Exactly solvable pieces for the spin-1 Heisenberg model on the J₁–J₂ triangular lattice, J = (1, 3/4)

Spins 1 sit on the infinite J₁–J₂ triangular lattice. Its 2D cell has one site (A), and A(1,0) is A shifted by (1,0) cells. Each cell's six bonds form two symmetry classes:
class 1, J₁ = 1: A–A(1,0), A–A(0,1), A–A(1,−1) (first neighbours, making a connected net)
class 2, J₂ = 3/4: A–A(1,1), A–A(2,−1), A–A(1,−2) (second neighbours, making separate nets)
H = Σ J Sᵢ·Sⱼ counts each bond once, with ħ = 1. Bound the ground-state energy per site, e.

Decimal bounds are rounded outwards (lower ones down, upper ones up). Gaps and percentages come from the printed numbers.

Let cₖ be the mean of ⟨S·S⟩ over class k. The classes have 3 and 3 bonds per site, so e = 3c₁ + (9/4)c₂. An operator inequality on a small piece, averaged over its symmetry copies, constrains c₁ and c₂ in any state. Minimizing e under such constraints gives a lower bound. A piece's sites are numbered as listed, and a sum of spins shares its letter with its quantum number.

Single bonds allow −2 ≤ c₁, c₂ ≤ 1, so e ≥ −21/2, with the optimum c = (−2, −2).

Stars.
(a) On the six-arm star {A, A(1,0), A(−1,0), A(0,1), A(0,−1), A(1,−1), A(−1,1)}, K = S₂+…+S₇ and T = S₁+K give S₁·K = (1/2)T(T+1) − (1/2)K(K+1) − 1, with minimum −7 at (K, T) = (6, 5) (next −6 at (5, 4), then −5 at (4, 3)). Its six bonds of class 1 give 6c₁ ≥ −7, which the last optimum's −12 violates.
(b) On the twelve-arm star {A, A(1,0), A(−1,0), A(0,1), A(0,−1), A(1,1), A(1,−1), A(−1,1), A(−1,−1), A(2,−1), A(−2,1), A(1,−2), A(−1,2)}, K = S₂+…+S₁₃ and T = S₁+K give S₁·K = (1/2)T(T+1) − (1/2)K(K+1) − 1, with minimum −13 at (K, T) = (12, 11) (next −12 at (11, 10), then −11 at (10, 9)). Its six class-1 and six class-2 bonds give 6c₁ + 6c₂ ≥ −13, which the last optimum's −24 violates.
By (a) and (b), e = (1/8)(6c₁) + (3/8)(6c₁ + 6c₂) ≥ −7/8 − 39/8 = −23/4, now at c = (−7/6, −1).

Simplices.
(c) On the tetrahedron {A, A(1,0), A(0,−1), A(−1,1)}, T = S₁+S₂+S₃+S₄ gives S₁·S₂ + S₁·S₃ + S₁·S₄ + S₂·S₃ + S₂·S₄ + S₃·S₄ = (1/2)T(T+1) − 4, with minimum −4 at T = 0 (next −3 at 1, then −1 at 2). Its bonds 1–2, 1–3, 1–4 (class 1) and 2–3, 2–4, 3–4 (class 2) give 3c₁ + 3c₂ ≥ −4, which the last optimum's −13/2 violates.
(d) The tetrahedron {A, A(1,0), A(0,1), A(1,1)} has the levels of (c). Its bonds 1–2, 1–3, 2–3, 2–4, 3–4 (class 1) and 1–4 (class 2) give 5c₁ + c₂ ≥ −4, which the last optimum's −41/6 violates.
By (c) and (d), e = (11/16)(3c₁ + 3c₂) + (3/16)(5c₁ + c₂) ≥ −11/4 − 3/4 = −7/2, now at c = (−2/3, −2/3).

Complete multipartite pieces gain nothing, as c = (−2/3, −2/3) still satisfies all 9 inequalities kept for these pieces, which aren't listed here.

Pieces with weighted inner bonds.
(e) On the three-triangle windmill {A, A(1,1), A(2,−1), A(−1,−1), A(1,−2), A(−2,1), A(−1,2)}, K = S₂+S₃, L = S₄+S₅, M = S₆+S₇, N = K+L+M and T = S₁+N give 2S₁·N + S₆·S₇ + S₄·S₅ + S₂·S₃ = T(T+1) − N(N+1) + (1/2)M(M+1) + (1/2)L(L+1) + (1/2)K(K+1) − 8, with minimum −11 at (K, L, M, N, T) = (1, 1, 1, 3, 2), (1, 1, 2, 4, 3), (1, 2, 2, 5, 4) and (2, 2, 2, 6, 5) (next −10), up to swapping like groups of sites. Its nine bonds of class 2, counted with their weights, give 15c₂ ≥ −11, which the last optimum's −10 satisfies.
(f) On the 7-site piece {A, A(1,0), A(−1,0), A(0,1), A(0,−1), A(1,−1), A(−1,1)}, K = S₂+S₃, L = S₄+S₅, M = S₆+S₇, N = K+L+M and T = S₁+N give 2S₁·N + K·L + K·M + L·M = T(T+1) − (1/2)N(N+1) − (1/2)M(M+1) − (1/2)L(L+1) − (1/2)K(K+1) − 2, with minimum −12 at (K, L, M, N, T) = (2, 2, 2, 1, 0) and (2, 2, 2, 2, 1) (next −11 at (2, 2, 2, 3, 2)). Its twelve class-1 and six class-2 bonds, counted with their weights, give 18c₁ + 6c₂ ≥ −12, which the last optimum's −16 violates.
By (e) and (f), e = (1/12)(15c₂) + (1/6)(18c₁ + 6c₂) ≥ −11/12 − 2 = −35/12, now at c = (−19/45, −11/15).

Trial states give upper bounds.
Put A up, reversing with each step along the second axis. Then 2 of 3 and 2 of 3 bonds are antiparallel, so c = (−1/3, −1/3) and e ≤ −7/4 = −1.75.
On each antiparallel bond, with i up and j down, now apply exp(−2iθ SˣᵢSʸⱼ), and write s = sin θ, u = cos θ. These gates commute, and a partner of spin S shortens a site's mean spin by u^(2S). Summing 2S over a site's partners gives m = 16. With g = uᵐ⁻¹, a gated bond's ⟨S·S⟩ is multiplied by gᵢgⱼ + s(gᵢ + gⱼ), and any other's by u^(2S) for each partner that its ends don't share:
  c₁ = (1/3)u⁸ − (2/3)u³⁰ − (4/3)su¹⁵
  c₂ = (1/3)u¹⁶ − (2/3)u³⁰ − (4/3)su¹⁵
At s = 0.08, c ≈ (−0.3822, −0.3905) and e ≤ −2.0252.

Each row keeps the pieces above it, except in the last column. Gaps run from the exact fractions above to the −2.0252 of the gated state, relative to its magnitude.
pieces added | inequalities kept for these pieces (the strongest for each left side) | e ≥ | gap | e ≥ from these and single bonds
single bonds | 4 | −10.5000 | 418% | −10.5000
stars | 7 | −5.7500 | 184% | −5.7500
simplices | 5 | −3.5000 | 73% | −3.5000
complete multipartite pieces | 9 | −3.5000 | 73% | −6.3750
pieces with weighted inner bonds | 263 | −2.9167 | 44% | −2.9167
The last column also rests on:
  4c₁ + 4c₂ ≥ −10, from equal weights on the complete bipartite graph of 2 + 4 sites {A, A(1,0), A(0,−1), A(1,1), A(−1,1), A(2,−1)}
  6c₁ + 4c₂ ≥ −12, from equal weights on the complete bipartite graph of 2 + 5 sites {A, A(2,0), A(1,0), A(0,1), A(1,1), A(1,−1), A(2,−1)}
  for complete multipartite pieces, e = (3/16)(4c₁ + 4c₂) + (3/8)(6c₁ + 4c₂) ≥ −15/8 − 9/2 = −51/8
Of the inequalities kept in all rows together, 276 aren't printed above, as no bound in the table needs them.

So −2.9167 ≤ e ≤ −2.0252. The gated state leaves slack 5.1425 in (e) and 2.7774 in (f). Multiplied by 1/12 and 1/6, that is 48% and 52% of the gap of 0.8915. With e ≤ −2.0252, single bonds and the lettered inequalities force −0.660 ≤ c₁ ≤ −0.125; −0.734 ≤ c₂ ≤ −0.020.

Varying J₂ alone also uses:
  15c₁ ≥ −11, from weights 2 (1–2, 1–3, 1–4, 1–5, 1–6, 1–7) and 1 (2–3, 4–5, 6–7) on the three-triangle windmill {A, A(1,0), A(0,1), A(−1,0), A(−1,1), A(0,−1), A(1,−1)}
  24c₁ + 6c₂ ≥ −15, from weights 3 (1–2, 1–3, 1–4, 1–5, 1–6, 1–7) and 1 (2–4, 2–5, 2–6, 2–7, 3–4, 3–5, 3–6, 3–7, 4–6, 4–7, 5–6, 5–7) on the 7-site piece {A, A(1,0), A(−1,0), A(0,1), A(0,−1), A(1,−1), A(−1,1)}
  30c₁ + 6c₂ ≥ −19, from weights 4 (1–2, 1–3, 1–4, 1–5, 1–6, 1–7) and 1 (2–4, 2–5, 2–6, 2–7, 3–4, 3–5, 3–6, 3–7, 4–6, 4–7, 5–6, 5–7) on the 7-site piece {A, A(1,0), A(−1,0), A(0,1), A(0,−1), A(1,−1), A(−1,1)}
The bound is then a broken line:
J₂ | optimal c | e ≥
0 to 1/5 | (−11/15, 1/2) | −11/5 + (3/2)J₂
1/5 to 1/4 | (−2/3, 1/6) | −2 + (1/2)J₂
1/4 to 1/3 | (−1/2, −1/2) | −3/2 − (3/2)J₂
1/3 to 2 | (−19/45, −11/15) | −19/15 − (11/5)J₂